Where Temple's bound loses for ¹Σ⁺, ³Σ⁺ and ³Π in BeLiH⁶⁺ (line, R = 1 bohr)

Two electrons move in the continuum around fixed nuclei: Be, Li and H lie on a line in that order, with spacing R, where R = 1. In atomic units Ĥ = h₁ + h₂ + 1/r₁₂, with h = −∇²/2 − 4/r_Be − 3/r_Li − 1/r_H. Energies omit the nuclear repulsion, 3/1 + 12/1 + 4/2 = 17. The point group is C∞v, of whose rotations about the z axis only multiples of 45° are used to sort the states. In each of the sectors ¹Σ⁺ (totally symmetric), ³Σ⁺ and ³Π (transforming like x), the levels are E₀ ≤ E₁ ≤ …, with each multiplet counted once. How is a trial function's residual spread over kinetic energy, and what does weighting it gain?

Bounds are rounded outwards (lower ones and ρ down, upper ones up), and gaps and percentages come from the printed numbers. Gaps, w and w·m are rounded up, and shares of ‖r‖² down.

Certified lower bounds on the levels of h include −11.710 (1σ), −8.984 (2σ), −5.133 (1π), −4.608 (3σ), −4.180 (4σ), −3.485 (2π) and −2.653 (3π). Their sums bound the levels of Ĥ, as the repulsion is positive. Bazley's projection, 1/r₁₂ ≥ (Q r₁₂ Q)⁻¹ with Q spanned by the pairs of 36 orbitals, restores part of it:

sector | some low configurations without repulsion | Bazley's E₀ ≥ | Bazley's E₁ ≥
¹Σ⁺ | (1σ)² −23.420, 1σ 2σ −20.694, (2σ)² −17.968 | −21.518 | −19.258
³Σ⁺ | 1σ 2σ −20.694, 1σ 3σ −16.318, 1σ 4σ −15.890 | −19.720 | −15.628
³Π | 1σ 1π −16.843, 1σ 2π −15.195, 1σ 3π −14.363 | −15.900 | −14.473

For a normalized ψ of K symmetrized correlated Gaussians, λ = ⟨Ĥ⟩ is an upper bound and r = (Ĥ − λ)ψ is the residual. If λ < ρ ≤ E₁, then (Ĥ − E₀)(Ĥ − ρ) ≥ 0, which gives Temple's E₀ ≥ λ − ‖r‖²/(ρ − λ). Even with half its kinetic energy, h is certified to stay above −22. So with T the electrons' kinetic energy and any s > 0, Ĥ + c ≥ (T + s)/2 for c = 44 + s/2. Dividing the product by Ĥ + c discounts the residual's short wavelengths, and gives the weighted bound E₀ ≥ λ − μ(ρ + c)/(ρ − λ) for a certified μ ≥ 2⟨r|(T + s)⁻¹|r⟩. Both norms are rounded up far enough to cover the rounding of λ.

Both norms come from m(t) = ⟨r|exp(−tT)|r⟩, in which kinetic energies above about 1/t are damped: ‖r‖² = m(0), and μ must be at least 2∫exp(−st)m(t)dt over t > 0. That integrand is convex, so trapezoids overestimate it, and any μ ≥ Σ w·m will do. The weight w is exp(−st) times the lengths of the intervals beside t, with 2/s for the unbounded one. Each sector's first table has m for several bases, and that sum for the largest, all rounded up. Its second compares some smaller bases' gaps with their error, estimated by the height δ of their λ above the best one.

¹Σ⁺ has ρ = −19.258, s = 10 and c = 49:

t | m, K = 16 | m, K = 64 | m, K = 256 | w | w·m
0 | 33.3 | 6.04 | 1.09 | 2.00×10⁻⁷ | 2.18×10⁻⁷
2×10⁻⁷ | not computed | not computed | 0.131 | 1.00×10⁻⁶ | 1.31×10⁻⁷
1×10⁻⁶ | not computed | not computed | 0.0331 | 4.80×10⁻⁶ | 1.59×10⁻⁷
5×10⁻⁶ | not computed | 1.22 | 0.0107 | 1.90×10⁻⁵ | 2.04×10⁻⁷
2×10⁻⁵ | not computed | 0.493 | 0.00376 | 9.50×10⁻⁵ | 3.58×10⁻⁷
0.0001 | 9.43 | 0.150 | 0.00113 | 0.000480 | 5.43×10⁻⁷
0.0005 | 3.69 | 0.0440 | 0.000349 | 0.00190 | 6.64×10⁻⁷
0.002 | 1.26 | 0.0160 | 0.000118 | 0.00932 | 1.10×10⁻⁶
0.01 | 0.273 | 0.00440 | 2.29×10⁻⁵ | 0.0435 | 9.97×10⁻⁷
0.05 | 0.0439 | 0.000621 | 2.18×10⁻⁶ | 0.116 | 2.53×10⁻⁷
0.2 | 0.00444 | 6.65×10⁻⁵ | 1.59×10⁻⁷ | 0.0474 | 7.54×10⁻⁹

The sum is at most 4.64×10⁻⁶. With μ = 4.64×10⁻⁶ and λ = −21.3586024 the gap is 4.64×10⁻⁶·29.742/2.1006024 ≤ 0.0000657, against Temple's 1.09/2.1006024 ≤ 0.519. So E₀ ∈ [−21.3586681, −21.3586024].

K | λ | δ | ‖r‖² | μ | Temple gap/δ | weighted gap/δ
4 | −21.005 | 0.354 | 87.8 | 0.535 | 142 | 26
8 | −21.261 | 0.0976 | 65.7 | 0.191 | 336 | 29
16 | −21.339 | 0.0196 | 33.3 | 0.0438 | 816 | 32
32 | −21.3558 | 0.00280 | 15.9 | 0.00639 | 2707 | 32
64 | −21.35833 | 0.000272 | 6.04 | 0.000671 | 10573 | 35

³Σ⁺ has ρ = −15.628, s = 10 and c = 49:

t | m, K = 16 | m, K = 64 | m, K = 256 | w | w·m
0 | 32.3 | 6.72 | 0.952 | 1.00×10⁻⁶ | 9.52×10⁻⁷
1×10⁻⁶ | not computed | not computed | 0.0256 | 5.00×10⁻⁶ | 1.28×10⁻⁷
5×10⁻⁶ | not computed | 1.42 | 0.00894 | 1.90×10⁻⁵ | 1.70×10⁻⁷
2×10⁻⁵ | not computed | 0.430 | 0.00364 | 9.50×10⁻⁵ | 3.46×10⁻⁷
0.0001 | 8.44 | 0.126 | 0.00144 | 0.000480 | 6.92×10⁻⁷
0.0005 | 2.12 | 0.0387 | 0.000514 | 0.00190 | 9.77×10⁻⁷
0.002 | 0.718 | 0.0121 | 0.000180 | 0.00932 | 1.68×10⁻⁶
0.01 | 0.204 | 0.00275 | 3.78×10⁻⁵ | 0.0435 | 1.65×10⁻⁶
0.05 | 0.0312 | 0.000384 | 3.78×10⁻⁶ | 0.116 | 4.39×10⁻⁷
0.2 | 0.00332 | 4.78×10⁻⁵ | 3.21×10⁻⁷ | 0.0474 | 1.53×10⁻⁸

The sum is at most 7.05×10⁻⁶. With μ = 7.05×10⁻⁶ and λ = −19.6866030 the gap is 7.05×10⁻⁶·33.372/4.0586030 ≤ 0.0000580, against Temple's 0.952/4.0586030 ≤ 0.235. So E₀ ∈ [−19.6866610, −19.6866030].

K | λ | δ | ‖r‖² | μ | Temple gap/δ | weighted gap/δ
4 | −19.455 | 0.232 | 78.5 | 0.409 | 88 | 15
8 | −19.622 | 0.0646 | 51.4 | 0.118 | 199 | 15
16 | −19.672 | 0.0146 | 32.3 | 0.0307 | 547 | 17
32 | −19.6843 | 0.00230 | 14.5 | 0.00520 | 1554 | 19
64 | −19.68640 | 0.000203 | 6.72 | 0.000514 | 8157 | 21

³Π has ρ = −14.473, s = 10 and c = 49 (its Gaussians also reach ³Φ, which Bazley's bound puts above −13.280):

t | m, K = 16 | m, K = 64 | m, K = 256 | w | w·m
0 | 18.6 | 5.59 | 0.938 | 5.00×10⁻⁶ | 4.69×10⁻⁶
5×10⁻⁶ | not computed | not computed | 0.0273 | 2.00×10⁻⁵ | 5.46×10⁻⁷
2×10⁻⁵ | not computed | 0.669 | 0.0109 | 9.50×10⁻⁵ | 1.04×10⁻⁶
0.0001 | 4.07 | 0.230 | 0.00466 | 0.000480 | 2.24×10⁻⁶
0.0005 | 1.37 | 0.0734 | 0.00188 | 0.00190 | 3.58×10⁻⁶
0.002 | 0.537 | 0.0274 | 0.000783 | 0.00932 | 7.30×10⁻⁶
0.01 | 0.179 | 0.00668 | 0.000237 | 0.0435 | 1.04×10⁻⁵
0.05 | 0.0437 | 0.000896 | 3.93×10⁻⁵ | 0.116 | 4.56×10⁻⁶
0.2 | 0.00586 | 9.81×10⁻⁵ | 3.97×10⁻⁶ | 0.0474 | 1.89×10⁻⁷

The sum is at most 3.46×10⁻⁵. With μ = 3.46×10⁻⁵ and λ = −15.870300 the gap is 3.46×10⁻⁵·34.527/1.397300 ≤ 0.000855, against Temple's 0.938/1.397300 ≤ 0.672. So E₀ ∈ [−15.871155, −15.870300].

K | λ | δ | ‖r‖² | μ | Temple gap/δ | weighted gap/δ
2 | −15.380 | 0.490 | 70.1 | 0.632 | 158 | 49
4 | −15.665 | 0.205 | 47.4 | 0.242 | 194 | 34
8 | −15.812 | 0.0583 | 33.0 | 0.0898 | 423 | 40
16 | −15.855 | 0.0153 | 18.6 | 0.0246 | 880 | 40

At most 2.72 m(t) of ‖r‖² can lie at kinetic energies T < 1/t, so the rest lies higher. That share is shown for the largest basis, using a lower bound on its ‖r‖². The table also gives the factors by which the error and the two norms fall as K grows, and the enclosure's width relative to the ionization energy (the ion's ground energy, from a separate trial function, less this level's upper bound: −11.700 + 21.358 = 9.658 for ¹Σ⁺, −11.700 + 19.686 = 7.986 for ³Σ⁺, −11.700 + 15.870 = 4.170 for ³Π).

sector | share of ‖r‖² | K | δ falls by | μ by | ‖r‖² by | width | seconds for the largest basis
¹Σ⁺ | 1 − 2.72·0.0331/1.07 ≥ 91% at T > 1000000 | 16 → 64 | 72 | 65 | 5.5 | 0.00068% | 47
³Σ⁺ | 1 − 2.72·0.0256/0.950 ≥ 92% at T > 1000000 | 16 → 64 | 72 | 60 | 4.8 | 0.00073% | 44
³Π | 1 − 2.72·0.0273/0.932 ≥ 92% at T > 200000 | 4 → 16 | 13 | 9.8 | 2.5 | 0.021% | 80